Two-electron density-matrix bounds for sulfur dichloride (SCl₂), (20e, 12o)

The model geometry is C2v, with these bond lengths in Å: each S–Cl 2.04. Angle: Cl1–S–Cl2 104°. H is the Coulomb Hamiltonian of 20 electrons in the 12 natural orbitals of a ¹A₁ CASSCF/cc-pVTZ solution, with 15 inner orbitals (7 a₁, 1 a₂, 2 b₁, 5 b₂) kept full. This finite model is defined by its integrals in double precision, and its lower bounds say nothing about the continuum.

Orbitals (C2v labels; main atomic weights):
1 (b₁): π(S–Cl); Cl 3p 84%, S 3p 15%
2 (a₂): nonbonding π; Cl 3p 100%
3 (a₁): mainly s; Cl 3s 90%, S 3s 8%
4 (b₂): mainly s; Cl 3s 94%
5 (b₁): π*(S–Cl); S 3p 84%, Cl 3p 15%
6 (a₁): mixed; Cl 3p 70%, S 3s 24%
7 (b₂): nonbonding; Cl 3p 97%
8 (a₁): mixed; S 3s 59%, Cl 3p 34%
9 (b₂): σ(S–Cl); Cl 3p 65%, S 3p 32%
10 (a₁): σ(S–Cl); Cl 3p 51%, S 3p 46%
11 (a₁): σ*(S–Cl); S 3p 42%, Cl 3p 42%
12 (b₂): σ*(S–Cl); S 3p 56%, Cl 3p 35%

The determinant Φ with occupations |222222222200⟩ lies at −1316.5619 hartree. E is H's lowest singlet eigenvalue, in millihartree (mEh) from there, and −E will be called the correlation energy. How closely does each positivity condition bound E, and what does it forbid?

Energy bounds are rounded outwards (lower ones down, upper ones up). The gaps and percentages that follow come from the printed numbers, and are rounded down where marked ≥.

⟨H⟩ is linear in the one- and two-electron density matrices (the moments), so its minimum under conditions that every state obeys is a lower bound, here certified in interval arithmetic. The minimizing moments are called the optimum. With annihilators a, occupations n = a†a and their total N, ⟨B†B⟩ ≥ 0 for any linear combination B of monomials aa (D), a†a† (Q) or a†a (G). For aaa (T1) or a†aa (T2), the three-electron terms cancel in ⟨B†B + BB†⟩ ≥ 0. The moments are spin-invariant, and obey the sum rules ⟨X(N − 20)⟩ = ⟨XS_z⟩ = 0 for X = 1 or a†a. So the 20 electrons form 55 singlet and 135 triplet pairs, and the 4 holes 3 and 3. The 1,515 distinct moments fill blocks of these sizes.
operators | A₁ | A₂ | B₁ | B₂
D, Q, spin 0 | 29 | 13 | 14 | 22
D, Q, spin 1 | 17 | 13 | 14 | 22
G, spin 0 | 46 | 26 | 28 | 44
G, spin 1 | 46 | 26 | 28 | 44
T1, spin 1/2 | 161 | 125 | 126 | 160
T1, spin 3/2 | 53 | 57 | 52 | 58
T2, spin 1/2 | 488 | 376 | 380 | 484
T2, spin 3/2 | 214 | 182 | 178 | 218

H couples Φ by V = 115 mEh to a function with occupations |222222221111⟩ that lies Δ = 1031 above it, so those two alone reach about Δ/2 − √(V² + Δ²/4) = −13. Full CI (480 ¹A₁ functions) gives a state Ψ with the leading weights |222222222200⟩ 0.957, |222222221111⟩ 0.015, |222222222020⟩ 0.0070, |222222220202⟩ 0.0049, |222222220220⟩ 0.0032, |222222222002⟩ 0.0023 and occupations 2.000, 2.000, 1.999, 1.999, 1.998, 1.998, 1.996, 1.994, 1.965, 1.963, 0.046, 0.041. Ψ proves E ≤ −46.0019 and is numerically exact, so a lower bound's gap to that is its own slack. Among cheaper upper bounds, CISD (76 functions) gives −44.56 and CISDT (251 functions) gives −45.26.

In the ladder, Pauli caps each spin orbital at one electron. An eigenvalue is the least value of a condition's mean square over B with coefficients of norm 1, and the last column has those below −10⁻⁵ of the next two conditions, at each optimum.
conditions | E ≥ | gap | gap over −E | seconds | eigenvalues
D | −35696 | 35649.9981 | 77497% | 3.3 | Q −8.9, G −89
D+Pauli | −23437 | 23390.9981 | 50848% | 2.9 | Q −1.0, G −18
DQ | −93.8 | 47.7981 | 104% | 4.2 | G −0.20, T1 −0.083
DG | −94.4 | 48.3981 | 105% | 4.5 | Q −0.15, T1 −0.065
DQG | −47.981 | 1.9791 | 4.3% | 5.1 | T1 −0.0021, T2 −0.0031
DQG+T1 | −47.762 | 1.7601 | 3.8% | 14 | T2 −0.0028
DQG+T2 | −46.0494 | 0.0475 | 0.10% | 124 | –
DQG+T1+T2 | −46.0494 | 0.0475 | 0.10% | 139 | –

D alone lets orbital 4 [mainly s] hold 8.90 electrons, and Pauli closes 34% of the D gap.

The D+Pauli optimum violates Q, for example on orbitals 2 [nonbonding π] and 3 [mainly s]. For B = a†₂↑a†₃↑, B†B = (1−n₂↑)(1−n₃↑) = 1 − n₂↑ − n₃↑ + n₂↑n₃↑ has the rounded mean 0.000 in Ψ, but −0.999 in that optimum. In all, Q closes 99.8% of the D+Pauli gap. Imposing this inequality alone gives E ≥ −23378, or 0.3% of the gain from Q. All of Q on these 2 orbitals gives E ≥ −23367, or 0.3% of that gain.

The DQ optimum violates G, for example on orbitals 9, 10 [σ(S–Cl)] and 11, 12 [σ*(S–Cl)]. Take B₁ = a†₁₂↓a₉↓, B₂ = a†₁₁↓a₁₀↓, B₃ = a†₁₀↑a₁₁↑ and B₄ = a†₉↑a₁₂↑.
rounded mean of | Ψ | DQ
B₁†B₁ = n₉↓(1−n₁₂↓) = n₉↓ − n₉↓n₁₂↓ | 0.973 | 0.949
B₂†B₂ = n₁₀↓(1−n₁₁↓) = n₁₀↓ − n₁₀↓n₁₁↓ | 0.971 | 0.948
B₃†B₃ = (1−n₁₀↑)n₁₁↑ = n₁₁↑ − n₁₀↑n₁₁↑ | 0.013 | 0.032
B₄†B₄ = (1−n₉↑)n₁₂↑ = n₁₂↑ − n₉↑n₁₂↑ | 0.010 | 0.029
B₁†B₂ = a†₉↓a₁₂↓a†₁₁↓a₁₀↓ = −a†₉↓a†₁₁↓a₁₂↓a₁₀↓ | 0.010 | −0.001
B₁†B₃ = a†₉↓a₁₂↓a†₁₀↑a₁₁↑ = −a†₉↓a†₁₀↑a₁₂↓a₁₁↑ | −0.064 | −0.148
B₁†B₄ = a†₉↓a₁₂↓a†₉↑a₁₂↑ = a†₉↑a†₉↓a₁₂↓a₁₂↑ | −0.070 | −0.127
B₂†B₃ = a†₁₀↓a₁₁↓a†₁₀↑a₁₁↑ = a†₁₀↑a†₁₀↓a₁₁↓a₁₁↑ | −0.084 | −0.144
B₂†B₄ = a†₁₀↓a₁₁↓a†₉↑a₁₂↑ = −a†₉↑a†₁₀↓a₁₂↑a₁₁↓ | −0.064 | −0.148
B₃†B₄ = a†₁₁↑a₁₀↑a†₉↑a₁₂↑ = −a†₉↑a†₁₁↑a₁₂↑a₁₀↑ | 0.010 | −0.001
For B = B₁ + B₂ + 3B₃ + 3B₄, the last column gives ⟨B†B⟩ = 0.949 + 0.948 + 9×0.032 + 9×0.029 − 2×0.001 − 6×0.148 − 6×0.127 − 6×0.144 − 6×0.148 − 18×0.001 = −0.976, against 0.659 in Ψ. In all, G closes 96% of the DQ gap. Imposing this 4×4 block alone gives E ≥ −86.5, or 16% of the gain from G. All of G on these 4 orbitals gives E ≥ −78.2, or 34% of that gain.

The DG optimum violates Q, for example on orbitals 2 [nonbonding π] and 5 [π*(S–Cl)]. Take B₁ = a†₂↑a†₂↓ and B₂ = a†₅↑a†₅↓.
rounded mean of | Ψ | DG
B₁†B₁ = (1−n₂↑)(1−n₂↓) = 1 − n₂↑ − n₂↓ + n₂↑n₂↓ | 0.000 | 0.008
B₂†B₂ = (1−n₅↑)(1−n₅↓) = 1 − n₅↑ − n₅↓ + n₅↑n₅↓ | 0.001 | 0.007
B₁†B₂ = a₂↓a₂↑a†₅↑a†₅↓ = a†₅↑a†₅↓a₂↓a₂↑ | 0.000 | −0.040
In the last column the cross term's size exceeds the Cauchy–Schwarz limit √(0.008×0.007) = 0.007. For B = B₁ + B₂, ⟨B†B⟩ = 0.008 + 0.007 − 2×0.040 = −0.065, against 0.001 in Ψ. In all, Q closes 96% of the DG gap. Imposing this 2×2 block alone gives E ≥ −93.8, or 1.3% of the gain from Q. All of Q on these 2 orbitals gives E ≥ −93.2, or 2.6% of that gain.

The DQG optimum violates T1, for example on orbitals 8 [mixed], 9, 10 [σ(S–Cl)] and 11, 12 [σ*(S–Cl)]. Take B₁ = a₁₀↓a₉↑a₈↑, B₂ = a₁₀↑a₉↓a₈↑, B₃ = a₁₂↓a₁₁↑a₈↑ and B₄ = a₁₂↑a₁₁↓a₈↑ (braces are anticommutators).
rounded mean of | Ψ | DQG
{B₁†, B₁} = n₈↑n₉↑n₁₀↓ + (1−n₈↑)(1−n₉↑)(1−n₁₀↓) = 1 − n₈↑ − n₉↑ − n₁₀↓ + n₈↑n₉↑ + n₈↑n₁₀↓ + n₉↑n₁₀↓ | 0.96988 | 0.96953
{B₂†, B₂} = n₈↑n₉↓n₁₀↑ + (1−n₈↑)(1−n₉↓)(1−n₁₀↑) | 0.96913 | 0.96896
{B₃†, B₃} = n₈↑n₁₁↑n₁₂↓ + (1−n₈↑)(1−n₁₁↑)(1−n₁₂↓) | 0.00867 | 0.00983
{B₄†, B₄} = n₈↑n₁₁↓n₁₂↑ + (1−n₈↑)(1−n₁₁↓)(1−n₁₂↑) | 0.00860 | 0.00956
{B₁†, B₂} = [n₈↑ + (1−n₈↑)]a†₉↑a†₁₀↓a₁₀↑a₉↓ = a†₉↑a†₁₀↓a₁₀↑a₉↓ | −0.00719 | −0.00831
{B₁†, B₃} = [n₈↑ + (1−n₈↑)]a†₉↑a†₁₀↓a₁₂↓a₁₁↑ = a†₉↑a†₁₀↓a₁₂↓a₁₁↑ | −0.05526 | −0.06332
{B₁†, B₄} = [n₈↑ + (1−n₈↑)]a†₉↑a†₁₀↓a₁₂↑a₁₁↓ = a†₉↑a†₁₀↓a₁₂↑a₁₁↓ | 0.06375 | 0.06452
{B₂†, B₃} = [n₈↑ + (1−n₈↑)]a†₉↓a†₁₀↑a₁₂↓a₁₁↑ = a†₉↓a†₁₀↑a₁₂↓a₁₁↑ | 0.06375 | 0.06452
{B₂†, B₄} = [n₈↑ + (1−n₈↑)]a†₉↓a†₁₀↑a₁₂↑a₁₁↓ = a†₉↓a†₁₀↑a₁₂↑a₁₁↓ | −0.05526 | −0.06332
{B₃†, B₄} = [n₈↑ + (1−n₈↑)]a†₁₁↑a†₁₂↓a₁₂↑a₁₁↓ = a†₁₁↑a†₁₂↓a₁₂↑a₁₁↓ | −0.00689 | −0.00639
For B = B₁ − B₂ + 7B₃ − 7B₄, the last column gives ⟨B†B + BB†⟩ = 0.96953 + 0.96896 + 49×0.00983 + 49×0.00956 + 2×0.00831 − 14×0.06332 − 14×0.06452 − 14×0.06452 − 14×0.06332 + 98×0.00639 = −0.04808, against 0.14256 in Ψ. In all, T1 closes 11% of the DQG gap. Imposing this 4×4 block alone gives E ≥ −47.973, or 3.7% of the gain from T1. All of T1 on these 5 orbitals gives E ≥ −47.963, or 8.2% of that gain.

The DQG optimum violates T2, for example on orbitals 8 [mixed] and 9, 10 [σ(S–Cl)]. Take B₁ = a†₁₀↓a₉↑a₈↑, B₂ = a†₈↓a₁₀↑a₉↑ and B₃ = a†₁₀↓a₁₀↑a₉↑.
rounded mean of | Ψ | DQG
{B₁†, B₁} = n₈↑n₉↑(1−n₁₀↓) + (1−n₈↑)(1−n₉↑)n₁₀↓ = n₁₀↓ + n₈↑n₉↑ − n₈↑n₁₀↓ − n₉↑n₁₀↓ | 0.01068 | 0.01021
{B₂†, B₂} = (1−n₈↓)n₉↑n₁₀↑ + n₈↓(1−n₉↑)(1−n₁₀↑) | 0.00232 | 0.00203
{B₃†, B₃} = n₉↑n₁₀↑(1−n₁₀↓) + (1−n₉↑)(1−n₁₀↑)n₁₀↓ | 0.00166 | 0.00120
{B₁†, B₂} = [n₉↑ + (1−n₉↑)]a†₈↑a†₈↓a₁₀↓a₁₀↑ = a†₈↑a†₈↓a₁₀↓a₁₀↑ | 0.00341 | 0.00425
{B₁†, B₃} = −[n₉↑(1−n₁₀↓) − (1−n₉↑)n₁₀↓]a†₈↑a₁₀↑ = −(n₉↑ − n₁₀↓)a†₈↑a₁₀↑ | −0.00006 | −0.00094
{B₂†, B₃} = −[n₉↑n₁₀↑ − (1−n₉↑)(1−n₁₀↑)]a†₁₀↓a₈↓ = (1 − n₉↑ − n₁₀↑)a†₁₀↓a₈↓ | 0.00019 | 0.00046
For B = B₁ − 2B₂ + B₃, the last column gives ⟨B†B + BB†⟩ = 0.01021 + 4×0.00203 + 0.00120 − 4×0.00425 − 2×0.00094 − 4×0.00046 = −0.00119, against 0.00710 in Ψ. In all, T2 closes 98% of the DQG gap. Imposing this 3×3 block alone gives E ≥ −47.978, or 0.2% of the gain from T2. All of T2 on these 3 orbitals gives E ≥ −47.975, or 0.3% of that gain.

The DQG+T1 optimum violates T2, for example on orbitals 5 [π*(S–Cl)] and 7 [nonbonding]. For B = a†₅↓a₇↑a₅↑, {B†, B} = n₅↑(1−n₅↓)n₇↑ + (1−n₅↑)n₅↓(1−n₇↑) = n₅↓ − n₅↑n₅↓ + n₅↑n₇↑ − n₅↓n₇↑ has the mean 0.00004 in Ψ, but −0.00005 in that optimum. In all, T2 closes 97% of the DQG+T1 gap. Imposing this inequality alone gains next to nothing. All of T2 on these 2 orbitals gains next to nothing.

The optima's moments, here and above, are uncertified. In this selection, n with no arrow counts both spins, and S is an orbital's spin.
rounded mean of | Ψ | DQG+T1+T2 | DQG+T1 | DQG | DQ
n₁ | 2.000 | 2.000 | 2.000 | 2.000 | 2.000
n₂ | 2.000 | 2.000 | 1.999 | 1.999 | 2.000
n₃, n₄ | 1.999 | 1.999 | 1.999 | 1.999 | 1.999
n₅ | 1.998 | 1.998 | 1.997 | 1.998 | 1.998
n₆ | 1.998 | 1.998 | 1.997 | 1.997 | 1.989
n₇ | 1.996 | 1.996 | 1.995 | 1.995 | 1.958
n₈ | 1.994 | 1.994 | 1.994 | 1.993 | 1.972
n₉ | 1.965 | 1.965 | 1.964 | 1.964 | 1.942
n₁₀ | 1.963 | 1.963 | 1.961 | 1.961 | 1.936
n₁₁ | 0.046 | 0.046 | 0.049 | 0.049 | 0.103
n₁₂ | 0.041 | 0.041 | 0.044 | 0.045 | 0.102
a†₁₁↑a†₁₁↓a₁₀↓a₁₀↑ | −0.084 | −0.084 | −0.092 | −0.091 | −0.144
a†₁₂↑a†₁₂↓a₉↓a₉↑ | −0.070 | −0.070 | −0.080 | −0.080 | −0.127
a†₁₁↑a†₁₁↓a₉↓a₉↑ | −0.056 | −0.056 | −0.046 | −0.042 | −0.052
S₉·S₁₀ | −0.011 | −0.011 | −0.012 | −0.012 | −0.013
S₁₁·S₁₂ | −0.010 | −0.010 | −0.010 | −0.010 | 0.007

So −46.0494 ≤ E ≤ −46.0019. CISD provably holds at least 44.56/47.981 ≥ 92.8% of the correlation energy by DQG, and 44.56/46.0494 ≥ 96.7% by DQG+T1+T2.